Weighted clusters for a compass–Heisenberg-type model on a bond-depleted square lattice, K = (−1, −1), J = −0.1

Spins 1/2 with Pauli matrices σ = (X, Y, Z) sit on an infinite square lattice with 1/4 of its bonds removed. Its 2D cell has two sites (A, B), and A(1,0) is A shifted by (1,0) cells. Each cell's three bonds form two symmetry classes:
class 1, K₁ = −1: x-bond A–A(1,0) (making chains)
class 2, K₂ = −1: y-bond A–B(0,1); z-bond A–B (making chains)
H = Σ K σᵞᵢσᵞⱼ + J Σ σᵢ·σⱼ counts each bond once, with J = −0.1. Here γ is the bond's own axis. Bound the ground-state energy per site, e.

Bounds are rounded outwards (lower ones down, upper ones up). Unless stated otherwise, gaps and percentages come from the printed numbers.

Let k₁, k₂ be the means of ⟨σᵞσᵞ⟩ over each class and c₁, c₂ those of ⟨σ·σ⟩ over each class. Then e = −0.5 k₁ − k₂ − 0.05 c₁ − 0.1 c₂. A symmetry that permutes the bonds' axes permutes X, Y and Z with them, by a rotation that includes time reversal if the permutation is odd. One bond is diagonal in Bell states, with levels 1.3, 0.9, −1.1, −1.1. Term by term, e ≥ −(3/2) × 1.1 = −1.6500.

Any state bounds e from above. These repeat a unit along the given cell vectors, perhaps with commuting or disjoint gates on top, so that interval arithmetic can evaluate them on the infinite lattice.
optimized unit | repeated by | e ≤
two unentangled spins | (1,0) (0,1) | −0.7392
two spins with 3 commuting gates exp(−iθSᶻSᶻ), one a bond, in local axes | (1,0) (0,1) | −0.8459
one 16-site cluster | (4,0) (0,2) | −0.8524
one 16-site cluster joined by four 4-site gates | (3,1) (2,−2) | −0.8633

For Anderson's cluster bound, spread one cell's total couplings, −1 for k₁, −2 for k₂, −0.1 for c₁ and −0.2 for c₂, over the matching terms in a cluster, to make an operator W. Averaged over its symmetry copies, ⟨W⟩ = 2e in the ground state, so e ≥ λ/2 for its lowest eigenvalue λ. The weights can be tuned, and other terms added with weights that cancel over equivalent places, since neither changes that average. These are five of 38 clusters tried with tuned weights, each the best trade-off of bound and simplicity in its size range, except IV, picked as a weaker contrast:
I, a class-1 bond with four of its six neighbours: A, A(1,0), B, B(1,0), B(0,1), B(1,1)
II, a class-1 bond with its six neighbours: A, A(1,0), A(−1,0), A(2,0), B, B(1,0), B(0,1), B(1,1)
III, A with its four neighbours and six further sites: A, A(1,0), A(−1,0), B, B(0,1), A(2,0), A(−2,0), B(1,0), B(−1,0), B(1,1), B(−1,1)
IV, B with its two neighbours and eight further sites: B, A, A(0,−1), B(0,1), B(0,−1), A(1,0), A(−1,0), A(1,−1), A(−1,−1), B(1,0), B(−1,0)
V, A with its four neighbours and eight further sites: A, A(1,0), A(−1,0), B, B(0,1), A(0,1), A(0,−1), A(2,0), A(−2,0), B(1,0), B(−1,0), B(1,1), B(−1,1)

The table has certified lower bounds on e, with the number of free weights in brackets. The gap is from a row's best bound to the best trial state's energy, relative to that energy's magnitude, 0.8633.
cluster | sites | bonds by class | equal weights | tuned weights | added pair terms | added four-site terms | gap | seconds
I | 6 | 1+4 | −0.9798 | none free | −0.9751 (1) | none free | 13% | 0.3
II | 8 | 3+4 | −0.9568 | −0.9428 (2) | −0.9265 (7) | −0.9255 (26) | 7.2% | 0.9
III | 11 | 4+6 | −0.9435 | −0.9269 (4) | −0.9135 (23) | not run | 5.8% | 6
IV | 11 | 4+8 | −0.9768 | −0.9376 (4) | −0.9276 (21) | not run | 7.4% | 3
V | 13 | 4+8 | −1.0290 | −0.9220 (6) | −0.9085 (33) | not run | 5.2% | 66
On V, tuned weights close 65% of the gap from −1.0290 and added pair terms 8.1%.

Number the sites of III from 1 to 11. Each row's terms share its weight evenly.
for | terms | equal weight | mean in a ground state of that W | tuned weight
k₁ | 1–2, 1–3 | −0.5 | 0.382 | −0.85
k₁ | 2–6, 3–7 | −0.5 | 0.565 | −0.15
k₂ | 1–4, 1–5 | −2/3 | 0.606 | −1.02
k₂ | 2–8, 2–10, 3–9, 3–11 | −4/3 | 0.570 | −0.98
c₁ | 1–2, 1–3 | −0.05 | 0.650 | −0.07
c₁ | 2–6, 3–7 | −0.05 | 0.716 | −0.03
c₂ | 1–4, 1–5 | −1/15 | 0.906 | −0.13
c₂ | 2–8, 2–10, 3–9, 3–11 | −2/15 | 0.900 | −0.07
Equal weights let k₁ be 0.382 on 1–2 but 0.565 on the equivalent 2–6. Tuning gives these two terms the weights −0.43 and −0.075, and both means become 0.420 in a mixture of the tuned W's lowest states. With these rounded weights, interval Cholesky factorization proves W ≥ −1.8538, so e ≥ −0.9269.

That optimum still tells apart operators that the lattice makes equivalent. Added terms equalize the sets (a), (b) and (c) in turn, each the best of up to four tried, using four of the 19 further free weights.
set | added terms | mean just before its turn | weight
(a) | Y₄Y₈, Y₄Y₉, Z₅Z₁₀, Z₅Z₁₁ | 0.162 | −0.04
(a) | Y₅Y₁₀, Y₅Y₁₁, Z₄Z₈, Z₄Z₉ | 0.553 | 0.04
(b) | X₁X₈, X₁X₉, X₁X₁₀, X₁X₁₁ | 0.056 | −0.05
(b) | X₂X₄, X₂X₅, X₃X₄, X₃X₅ | 0.038 | −0.03
(b) | X₆X₈, X₆X₁₀, X₇X₉, X₇X₁₁ | 0.307 | 0.08
(c) | X₂X₉, X₂X₁₁, X₃X₈, X₃X₁₀ | −0.032 | −0.04
(c) | X₄X₆, X₅X₆, X₄X₇, X₅X₇ | 0.093 | 0.04
The eight earlier weights are now −0.82, −0.18, −1, −1, −0.09, −0.01, −0.1, −0.1. With this rounding, W ≥ −1.8292, so e ≥ −0.9146, a gain of 0.0123. With unrounded weights, the three steps bring 40.7%, 49.6% and 9.7% of the gain. The table's −0.9135 comes from a separate certificate, with all 23 free weights tuned to seven decimals.

The best lower bound is the table's entry for V with added pair terms, whose certificate isn't printed. So −0.9085 ≤ e ≤ −0.8633, which is 0.1241 to 0.1693 below the unentangled state's −0.7392. Diagonalizing 16 sites with periods (4,0) (0,2) gives an uncertified −0.9064.
uncertified mean | optimum of cluster V | best trial state | difference × coefficient in e
k₁ | 0.4434 | 0.5688 | −0.0627
k₂ | 0.5796 | 0.4622 | 0.1174
c₁ | 0.6415 | 0.7841 | −0.0071
c₂ | 0.7500 | 0.7755 | −0.0026
The last column adds up to 0.0450, which differs from cluster V's gap of 0.0452 owing to rounding.

Retuning cluster III, without added terms, at other values of J gives these bounds, beside its uncertified means:
J | e ≥ | k₁ | k₂ | c₁ | c₂
−0.7 | −1.7228 | 0.36 | 0.57 | 0.95 | 0.92
−0.5 | −1.4475 | 0.37 | 0.58 | 0.93 | 0.89
−0.3 | −1.1805 | 0.39 | 0.59 | 0.89 | 0.86
0.1 | −0.7661 | 0.41 | 0.60 | 0.03 | 0.36
0.3 | −0.7171 | 0.36 | 0.57 | −0.25 | 0.21
0.7 | −0.9562 | 0.09 | −0.21 | −0.67 | −1.27
Used as a trial state at another J, the original ground state has energy e + (0.5 c₁ + c₂)(J + 0.1), which can't be below that row's bound. Since e ≤ −0.8633, J = 0.1 gives 0.5 c₁ + c₂ ≥ (−0.7661 + 0.8633)/0.2 ≥ 0.486 and J = −0.7 gives 0.5 c₁ + c₂ ≤ (−1.7228 + 0.8633)/(−0.6) ≤ 1.433.